A particle in a wavy disc with the harmonic 6

A hard wall follows (1.5ρ cos t, ρ sin t), with ρ = 1 − 0.05 cos 6t. Bound the lowest eigenvalue λ of the continuum −∇² inside.

Bounds, including those on the sums u and v, are rounded outwards (lower ones down, upper ones up). Percentages come from the printed bounds.

The area is 1.501875π, so Faber–Krahn gives λ ≥ 3.850. In polar coordinates, these two sums solve −∇²ψ = k²ψ exactly, for k = 2.03 and 2.07:

u = J₀(2.03r) + 0.52 J₂(2.03r) cos 2θ + 0.96 J₄(2.03r) cos 4θ − 13 J₆(2.03r) cos 6θ
v = J₀(2.07r) + 0.49 J₂(2.07r) cos 2θ + 0.93 J₄(2.07r) cos 4θ − 11 J₆(2.07r) cos 6θ

Along the part of the wall that symmetry doesn't repeat, with each term rounded to four decimals and left out if that gives zero:

t | r, θ | u on the wall | v on the wall
0° | 1.425, 0.0° | −0.2216 + 0.2511 + 0.1134 − 0.1219 = 0.0210 | −0.2425 + 0.2376 + 0.1166 − 0.1145 = −0.0028
7.5° | 1.440, 5.0° | −0.2330 + 0.2479 + 0.1100 − 0.1116 = 0.0133 | −0.2535 + 0.2344 + 0.1131 − 0.1048 = −0.0108
15° | 1.472, 10.1° | −0.2559 + 0.2370 + 0.0952 − 0.0708 = 0.0055 | −0.2755 + 0.2236 + 0.0978 − 0.0664 = −0.0205
22.5° | 1.489, 15.4° | −0.2673 + 0.2171 + 0.0613 + 0.0070 = 0.0181 | −0.2863 + 0.2046 + 0.0630 + 0.0066 = −0.0121
30° | 1.462, 21.1° | −0.2486 + 0.1873 + 0.0124 + 0.0827 = 0.0338 | −0.2685 + 0.1768 + 0.0127 + 0.0776 = −0.0014
37.5° | 1.384, 27.1° | −0.1889 + 0.1456 − 0.0326 + 0.0993 = 0.0234 | −0.2109 + 0.1381 − 0.0336 + 0.0934 = −0.0130
45° | 1.275, 33.7° | −0.0910 + 0.0915 − 0.0559 + 0.0615 = 0.0061 | −0.1148 + 0.0873 − 0.0577 + 0.0580 = −0.0272
52.5° | 1.167, 41.0° | 0.0189 + 0.0309 − 0.0567 + 0.0166 = 0.0097 | −0.0055 + 0.0297 − 0.0587 + 0.0157 = −0.0188
60° | 1.088, 49.1° | 0.1052 − 0.0295 − 0.0445 − 0.0115 = 0.0197 | 0.0812 − 0.0284 − 0.0462 − 0.0108 = −0.0042
67.5° | 1.049, 58.1° | 0.1496 − 0.0877 − 0.0248 − 0.0219 = 0.0152 | 0.1260 − 0.0845 − 0.0257 − 0.0207 = −0.0049
75° | 1.041, 68.1° | 0.1591 − 0.1417 + 0.0017 − 0.0141 = 0.0050 | 0.1356 − 0.1365 + 0.0017 − 0.0134 = −0.0126
82.5° | 1.046, 78.8° | 0.1530 − 0.1826 + 0.0287 + 0.0086 = 0.0077 | 0.1294 − 0.1760 + 0.0298 + 0.0081 = −0.0087
90° | 1.050, 90.0° | 0.1488 − 0.1982 + 0.0409 + 0.0225 = 0.0140 | 0.1251 − 0.1910 + 0.0425 + 0.0212 = −0.0022

A fine grid with a bound on the second derivative proves u ≥ 0.0040 and v ≤ −0.0013 on the whole wall. As v(0) = 1, a nodal domain of v lies inside, so λ ≤ 2.07² = 4.2849. If u were negative somewhere inside, that nodal domain would have the level 2.03², and so by Faber–Krahn an area of at least 1.403π. For r ≤ 0.35, |Jₘ(x)| ≤ (x/2)ᵐ/m! gives u ≥ J₀(0.7105) − 0.034 > 0. The remaining area 1.379375π is too small. So u is positive, and by Barta λ ≥ 2.03² = 4.1209. Linear programs for the coefficients, which must leave a margin for the gaps in the grid, give:

highest order | lower | upper | gap/upper | time
0 | 2.60 | 5.34 | 51% | 0.1 s
2 | 3.76 | 4.62 | 19% | 0.2 s
4 | 3.82 | 4.56 | 16% | 0.3 s
8 | 4.15 | 4.27 | 2.8% | 0.4 s
14 | 4.196 | 4.223 | 0.64% | 0.5 s
22 | 4.2046 | 4.2139 | 0.22% | 0.8 s
34 | 4.2069 | 4.2115 | 0.11% | 1.2 s

The best lower bound, 4.2069, beats Faber–Krahn by 9.3%.